Certified bond orders and spin correlations of benzocyclobutadiene in the extended Hubbard model

The molecule is C₈H₆, with the SMILES C1=Cc2ccccc21. Its eight carbons, numbered in that order, have one π orbital each, and the nine bonds are 1–2–…–8, 1–8 and 3–8. The Hamiltonian is H = −t Σ hᵢⱼ + U Σ nᵢ↑nᵢ↓ + V Σ (nᵢ − 1)(nⱼ − 1), where hᵢⱼ = Σσ (c†ᵢσ cⱼσ + h.c.) hops along a bond. Here t = 1, U = 6 and V = 1 on the bonds, so energies are in units of t.

Consider the lowest state of this finite lattice model with eight π electrons and total spin S = Sᶻ = 0, or the equal mixture if there are several. We bound its expectation values of 11 local operators X, such as h₁₂, n₁↑n₁↓ and S₁·S₂. A bond's order is ⟨hᵢⱼ⟩/2.

Bounds are rounded outwards (lower ones down, upper ones up, after a tiny safety margin that can shift even round values). Ratios and percentages come from the printed numbers.

The Hückel levels are ±2.356, ±1.477, ±1.095 and ±0.262, so eight free electrons close a shell below a gap of 0.524. Atom by atom, the frontier orbitals are (0.48, 0.48, −0.36, −0.22, 0.30, 0.30, −0.22, −0.36) at −0.262 and (0.48, −0.48, −0.36, 0.22, 0.30, −0.30, −0.22, 0.36) at 0.262. A Lanczos vector of spin 0 over 4900 determinants shows that the lowest singlet has ⟨H⟩ ≤ −4.1500, against −3.3330 for the best determinant found, a correlation energy of 0.8170. So that singlet's ⟨X⟩ lies between the least and greatest values over all moments that obey its ceiling on ⟨H⟩, make ⟨A†B⟩ a positive semidefinite matrix, and have ⟨A†Z⟩ = 0 for Z = Σnᵢ − 8 and the total Sᶻ and S⁺. They are also invariant under spin rotations, particle–hole conjugation and the symmetry (1↔2, 3↔8, 4↔7, 5↔6). A and B run over 1, cᵢσ, nᵢ, nᵢ↑nᵢ↓, cᵢ↑cᵢ↓ and the spins Sᵢ and the families below, together with adjoints, spin-rotated images and i ↔ j.

level | added | moments | ⟨H⟩ ≥ | room under the ceiling | room/correlation energy | seconds for all X
1 | nᵢ↓cᵢ↑ on the 8 atoms | 100 | −5.9207 | 1.7707 | 217% | 1.4
2 | c†c and cc on all 28 pairs (the D, Q and G conditions); Sᶻᵢcⱼ↑ + S⁻ᵢcⱼ↓ on the 9 bonds | 454 | −4.4303 | 0.2803 | 34% | 16
3 | nᵢcⱼ↑ on the 9 bonds; c†ⱼ↓cᵢ↑cᵢ↓ on the 9 bonds; Sᶻᵢcₖ↑ + S⁻ᵢcₖ↓ on the 10 pairs i, k two bonds apart | 956 | −4.3130 | 0.1630 | 20% | 46
4 | stationarity conditions, ⟨[H, A†B]⟩ = 0, true of any eigenstate, for A and B of the form cᵢ↑ or nᵢ↓cᵢ↑ | 969 | −4.3116 | 0.1616 | 20% | 45

Each end of each interval on ⟨X⟩ has its own verified certificate.

X | free electrons | level 1 | level 2 | level 3 | level 4 | symmetry-averaged trial state
h₁₂ | 1.795 | [−1.07, 2.01] | [0.13, 1.62] | [0.304, 1.466] | [0.458, 1.214] | 0.943
h₁₈ | 0.430 | [−0.40, 1.89] | [0.10, 1.19] | [0.212, 1.065] | [0.255, 0.965] | 0.579
h₃₄ | 1.457 | [−0.28, 1.88] | [0.40, 1.39] | [0.496, 1.287] | [0.571, 1.173] | 0.890
h₃₈ | 1.100 | [−1.01, 1.95] | [0.00, 1.35] | [0.158, 1.192] | [0.264, 1.049] | 0.662
h₄₅ | 1.125 | [−0.29, 1.92] | [0.37, 1.41] | [0.474, 1.297] | [0.555, 1.183] | 0.881
h₁₂ − h₁₈ | 1.365 | [−2.41, 2.14] | [−0.89, 1.37] | [−0.645, 1.149] | [−0.459, 0.930] | 0.364
n₁↑n₁↓ | 0.250 | [0.00, 0.33] | [0.017, 0.136] | [0.025, 0.115] | [0.046, 0.090] | 0.062
n₃↑n₃↓ | 0.250 | [0.00, 0.37] | [0.038, 0.152] | [0.047, 0.136] | [0.069, 0.115] | 0.085
S₁·S₂ | −0.302 | [−0.75, 0.75] | [−0.71, 0.04] | [−0.673, −0.142] | [−0.647, −0.150] | −0.507
S₁·S₃ | 0.000 | [−0.74, 0.74] | [−0.21, 0.21] | [−0.036, 0.201] | [−0.031, 0.190] | 0.149
S₁·S₈ | −0.017 | [−0.74, 0.74] | [−0.58, 0.11] | [−0.522, 0.007] | [−0.515, 0.000] | −0.254

Level 2 proves that the interaction lowers ⟨n₁↑n₁↓⟩ and that the interaction lowers ⟨n₃↑n₃↓⟩. No level proves that bond 1–2 has a higher order than 1–8, that the interaction lowers ⟨S₁·S₂⟩ or that the spins on atoms 1 and 3 are ferromagnetically correlated, as in the trial state. Subtracting level 4's intervals of h₁₂ and h₁₈ would give [−0.507, 0.959], 1.06 times as wide as bounding the difference itself. Stationarity narrows the intervals by 3% for S₁·S₈ up to 51% for n₁↑n₁↓.

A worse trial state raises the ceiling. At level 3 the interval for h₁₈ then grows like this:

ceiling raised by | room | interval | width/√room
0 | 0.1630 | [0.212, 1.065] | 2.1
0.2 | 0.3630 | [0.054, 1.277] | 2.0
0.5 | 0.6630 | [−0.089, 1.485] | 1.9
2 | 2.1630 | [−0.540, 1.925] | 1.7

From the first row to the third, the width goes as the room to the power 0.44.